Zero-point isotope shift between ¹³³Cs⁷⁸Se and ¹³³Cs⁸⁰Se

The ²Π state of ¹³³Cs⁷⁸Se, not rotating and with electron spin ignored, is modelled in cm⁻¹ on the whole line by

H = −0.343192 d²/dx² + V, V = 12420y² + 200y³ + 1100y⁴ − 200y⁵, y = 1 − e⁻ˣ < 1.

Here x = 1(r − 3.265) for a bond length r in Å, and the reduced mass 49.1201 u gives the kinetic coefficient K = 0.343192. V was fitted to CCSD(T)/def2-TZVPP energies from 2.97 to 3.66 Å (rms error 0.5 cm⁻¹ about its unrounded minimum) and made to keep a single well outside that range; the rounded numbers define H.

For ¹³³Cs⁸⁰Se (reduced mass 49.9072 u) V is the same and K = 0.33778. With E(K) the lowest eigenvalue, bound Δ = E(0.343192) − E(0.33778), and the rms spread of r in ¹³³Cs⁷⁸Se. All claims are about this model, not about experiment.

Bounds, including derived ones and any figure marked "at least", are rounded outwards (lower ones down, upper ones up). Percentages of Δ come from the printed bounds, and ⟨V⟩ is the printed upper bound less the kinetic energy.

Sturm's theorem gives V ≥ 12417(y + 2.2×10⁻⁵)² − 0.009, a Morse curve, so at each K used below

E(K) ≥ 1.000022√(12417K) − K/4 − 0.009.

This is 65.1861 for ¹³³Cs⁷⁸Se and 64.6707 for ¹³³Cs⁸⁰Se. The state exp(−px − be⁻ˣ) has kinetic energy Kp/2. For ¹³³Cs⁷⁸Se, p = 189.91 and b = 190.4 give 32.5877964 and ⟨V⟩ ≈ 32.6379014, so E ≤ 65.2256978, with energy variance 0.005117. For ¹³³Cs⁸⁰Se, p = 191.51 and b = 192 give 32.3441239 and ⟨V⟩ ≈ 32.3657344, so E ≤ 64.7098583, with energy variance 0.008109. From V ≥ 12400y², the next levels are at least 194.9 and 193.3. Temple's inequality subtracts 0.005117/129.67 and 0.008109/128.59, leaving the lower bounds 65.2256583 and 64.7097951.

Subtracting gives 0.476 ≤ Δ ≤ 0.555 with the Morse bound. But H is linear in K, so E(K) is concave, and the slope Δ/0.005412 lies between those of chords reaching a distance h further out on either side, to fictitious masses. Errors in E are then multiplied by 0.005412/h, while curvature costs more as h grows. With h = 0.05, the Morse formula gives E(0.393192) ≥ 69.7674 and E(0.28778) ≥ 59.6979, so

(69.7674 − 65.2256978)/0.05 ≤ Δ/0.005412 ≤ (64.7098583 − 59.6979)/0.05, or 0.491 ≤ Δ ≤ 0.543.

The table repeats this with three grades of bound on E, each also calculated at the fictitious masses. The last multiplies the trial state by a sextic in y (4 ms per mass), which gives [65.2256844, 65.2256845] and [64.7098342, 64.7098343] for the two real ones.

Δ from | Morse | Temple | Temple, 7 functions
subtraction | [0.476, 0.555] | [0.51580, 0.51591] | [0.5158501, 0.5158503]
h = 0.2 | [0.45, 0.64] | [0.45, 0.64] | [0.45, 0.64]
h = 0.05 | [0.491, 0.543] | [0.496, 0.539] | [0.496, 0.539]
h = 0.01 | [0.488, 0.543] | [0.510, 0.522] | [0.510, 0.522]
h = 0.003 | [0.44, 0.59] | [0.5126, 0.5192] | [0.5126, 0.5191]
h = 0.0007 | [0.20, 0.83] | [0.5132, 0.5186] | [0.5135, 0.5182]

With the Morse bound, chords at h = 0.05 narrow the width from 15% of Δ to 10%. With Temple's, subtraction (0.021% of Δ) beats the best chords (1.0%, at h = 0.0007). With 7 functions, subtraction (3.9×10⁻⁵% of Δ) beats the best chords (0.91%, at h = 0.0007). The table's best ends give 0.5158501 ≤ Δ ≤ 0.5158503 cm⁻¹. The harmonic rule √12420·(√0.343192 − √0.33778) = 0.516824 is too high by at least 0.00097; less the Morse term 0.005412/4 it is 0.515471, too low by at least 0.00037.

The slope dE/dK is ⟨−d²/dx²⟩. Chords to K = 0.343192 ± 0.0003, with 11 functions, put it between 94.917 and 94.959, so Heisenberg's inequality gives Var x ≥ 1/(4·94.959). In the other direction, the sum rule Σₙ(Eₙ − E₀)|x₀ₙ|² = 0.343192 gives Var x ≤ 0.343192/(E₁ − E₀). From V ≥ 12400y², E₂ ≥ 324, and Lehmann's method with 10 functions proves E₁ − E₀ ≥ 129.995. Dividing by the scale 1 Å⁻¹, the rms spread of r in ¹³³Cs⁷⁸Se lies in [5.1309, 5.1382] pm. A grid solution has 5.1348 pm, with 0.26% of the sum rule beyond n = 1 (both uncertified). The harmonic value 5.12671 pm is too low by at least 0.0041 pm.

Gaps and ratios use the printed bounds unless stated. Intermediate decimals and uncertified values are each rounded from full precision.